Anticommuting sets for the XXZ model on a star with four arms

Each site has a spin ½ with Pauli matrices X, Y, Z, and a string is a product of these. Enclose the lowest eigenvalue E₀ of
  (a) H = X₁X₂ + Y₁Y₂ + X₁X₃ + Y₁Y₃ + X₁X₄ + Y₁Y₄ + X₁X₅ + Y₁Y₅ + Z₁Z₂ + Z₁Z₃ + Z₁Z₄ + Z₁Z₅
  (b) H = −3X₁X₂ − 3Y₁Y₂ − 3X₁X₃ − 3Y₁Y₃ − 3X₁X₄ − 3Y₁Y₄ − 3X₁X₅ − 3Y₁Y₅ + 2Z₁Z₂ + 2Z₁Z₃ + 2Z₁Z₄ + 2Z₁Z₅
  (c) H = −X₁X₂ − Y₁Y₂ − X₁X₃ − Y₁Y₃ − X₁X₄ − Y₁Y₄ − X₁X₅ − Y₁Y₅ − 3Z₁Z₂ − 3Z₁Z₃ − 3Z₁Z₄ − 3Z₁Z₅

Bounds are rounded outwards (lower ones down, upper ones up). Percentages come from the rounded numbers as printed.

(a) Giving each term its own lowest eigenvalue, E₀ ≥ −12. These terms anticommute:
  X₁X₂ with Y₁Y₃, Y₁Y₄, Y₁Y₅, Z₁Z₃, Z₁Z₄, Z₁Z₅
  Y₁Y₂ with X₁X₃, X₁X₄, X₁X₅, Z₁Z₃, Z₁Z₄, Z₁Z₅
  X₁X₃ with Y₁Y₄, Y₁Y₅, Z₁Z₂, Z₁Z₄, Z₁Z₅
  Y₁Y₃ with X₁X₄, X₁X₅, Z₁Z₂, Z₁Z₄, Z₁Z₅
  X₁X₄ with Y₁Y₅, Z₁Z₂, Z₁Z₃, Z₁Z₅
  Y₁Y₄ with X₁X₅, Z₁Z₂, Z₁Z₃, Z₁Z₅
  X₁X₅ with Z₁Z₂, Z₁Z₃, Z₁Z₄
  Y₁Y₅ with Z₁Z₂, Z₁Z₃, Z₁Z₄
A sum Σ aP of mutually anticommuting strings squares to Σ a², so it is at least −√(Σ a²). Splitting the terms into such groups,
  X₁X₂ + Z₁Z₃ + Y₁Y₄ ≥ −√(1 + 1 + 1) = −√3
  Z₁Z₂ + X₁X₃ + Y₁Y₅ ≥ −√(1 + 1 + 1) = −√3
  Y₁Y₂ + X₁X₄ + Z₁Z₅ ≥ −√(1 + 1 + 1) = −√3
  Y₁Y₃ + Z₁Z₄ + X₁X₅ ≥ −√(1 + 1 + 1) = −√3
and E₀ ≥ −4√3 ≥ −6.9283.

For an upper bound, start from the uniform mixture with Y₁Y₂ = Y₁Y₃ = Y₁Y₄ = Y₁Y₅ = −1. With c = cos θ and s = sin θ, U = exp(iθG/2) has U†PU = cP + i·sPG if P anticommutes with G. Apply U in turn for
  G = Z₁X₄Y₅, c₁ = 4/5, s₁ = 3/5
  G = Z₁X₃Y₄, c₂ = 15/17, s₂ = 8/17
  G = X₁Z₂Y₅, c₃ = 15/17, s₃ = −8/17
  G = X₁Y₃Z₅, c₄ = 12/13, s₄ = −5/13
Only products of the fixed strings have nonzero means in the starting state, so ⟨X₁X₂⟩ = s₃ = −8/17, ⟨Y₁Y₂⟩ = −c₁c₂c₄ = −144/221, ⟨X₁X₃⟩ = −s₂c₄ = −96/221, ⟨Y₁Y₃⟩ = −c₁c₃c₄ = −144/221, ⟨X₁X₄⟩ = −s₁ = −3/5, ⟨Y₁Y₄⟩ = −c₂c₃c₄ = −2700/3757, ⟨X₁X₅⟩ = c₂s₄ = −75/221, ⟨Y₁Y₅⟩ = −c₁c₂c₃ = −180/289, ⟨Z₁Z₂⟩ = c₁c₂s₃c₄ = −1152/3757, ⟨Z₁Z₃⟩ = −c₁s₂c₃ = −96/289, ⟨Z₁Z₄⟩ = −s₁c₂c₃c₄ = −1620/3757, ⟨Z₁Z₅⟩ = c₁c₃s₄ = −60/221. This gives ⟨H⟩ = −8/17 − 144/221 − 96/221 − 144/221 − 3/5 − 2700/3757 − 75/221 − 180/289 − 1152/3757 − 96/289 − 1620/3757 − 60/221 ≤ −5.8305.

Hence −6.9283 ≤ E₀ ≤ −5.8305, a gap of 19% of the trial energy's depth below the spectrum's mean (at 0). Numerically (uncertified) E₀ ≈ −6.0000, so the lower bound has 85% of the slack.

(b) Term by term, E₀ ≥ −32. Grouping the terms,
  −3X₁X₂ + 2Z₁Z₃ − 3Y₁Y₄ ≥ −√(9 + 4 + 9) = −√22
  2Z₁Z₂ − 3X₁X₃ − 3Y₁Y₅ ≥ −√(4 + 9 + 9) = −√22
  −3Y₁Y₂ − 3X₁X₄ + 2Z₁Z₅ ≥ −√(9 + 9 + 4) = −√22
  −3Y₁Y₃ + 2Z₁Z₄ − 3X₁X₅ ≥ −√(9 + 4 + 9) = −√22
and E₀ ≥ −4√22 ≥ −18.7617.

For an upper bound, start from the uniform mixture with Y₁Y₂ = Y₁Y₃ = Y₁Y₄ = Y₁Y₅ = 1. Apply U in turn for
  G = Z₁X₄Y₅, c₁ = 15/17, s₁ = 8/17
  G = Z₁X₃Y₄, c₂ = 15/17, s₂ = 8/17
  G = X₁Z₂Y₅, c₃ = 15/17, s₃ = 8/17
  G = X₁Y₃Z₅, c₄ = 12/13, s₄ = 5/13
Then ⟨X₁X₂⟩ = s₃ = 8/17, ⟨Y₁Y₂⟩ = c₁c₂c₄ = 2700/3757, ⟨X₁X₃⟩ = s₂c₄ = 96/221, ⟨Y₁Y₃⟩ = c₁c₃c₄ = 2700/3757, ⟨X₁X₄⟩ = s₁ = 8/17, ⟨Y₁Y₄⟩ = c₂c₃c₄ = 2700/3757, ⟨X₁X₅⟩ = c₂s₄ = 75/221, ⟨Y₁Y₅⟩ = c₁c₂c₃ = 3375/4913, ⟨Z₁Z₂⟩ = −c₁c₂s₃c₄ = −21600/63869, ⟨Z₁Z₃⟩ = −c₁s₂c₃ = −1800/4913, ⟨Z₁Z₄⟩ = −s₁c₂c₃c₄ = −21600/63869, ⟨Z₁Z₅⟩ = −c₁c₃s₄ = −1125/3757. This gives ⟨H⟩ = −3·(8/17) − 3·(2700/3757) − 3·(96/221) − 3·(2700/3757) − 3·(8/17) − 3·(2700/3757) − 3·(75/221) − 3·(3375/4913) + 2·(−21600/63869) + 2·(−1800/4913) + 2·(−21600/63869) + 2·(−1125/3757) ≤ −16.3579.

Hence −18.7617 ≤ E₀ ≤ −16.3579, a gap of 15% of the trial energy's depth below the spectrum's mean (at 0). Numerically E₀ ≈ −16.8324, so the lower bound has 80% of the slack.

(c) Term by term, E₀ ≥ −20. Grouping the terms,
  −X₁X₂ − 3Z₁Z₃ − Y₁Y₄ ≥ −√(1 + 9 + 1) = −√11
  −3Z₁Z₂ − X₁X₃ − Y₁Y₅ ≥ −√(9 + 1 + 1) = −√11
  −Y₁Y₂ − X₁X₄ − 3Z₁Z₅ ≥ −√(1 + 1 + 9) = −√11
  −Y₁Y₃ − 3Z₁Z₄ − X₁X₅ ≥ −√(1 + 9 + 1) = −√11
and E₀ ≥ −4√11 ≥ −13.2665.

For an upper bound, take the uniform mixture with Z₁Z₂ = Z₁Z₃ = Z₁Z₄ = Z₁Z₅ = 1. Only products of the fixed strings have nonzero means, so ⟨X₁X₂⟩ = ⟨Y₁Y₂⟩ = ⟨X₁X₃⟩ = ⟨Y₁Y₃⟩ = ⟨X₁X₄⟩ = ⟨Y₁Y₄⟩ = ⟨X₁X₅⟩ = ⟨Y₁Y₅⟩ = 0. This gives ⟨H⟩ = −3 − 3 − 3 − 3 = −12.

Hence −13.2665 ≤ E₀ ≤ −12, a gap of 11% of the trial energy's depth below the spectrum's mean (at 0). Numerically E₀ ≈ −12.0000, so the lower bound has all of the slack.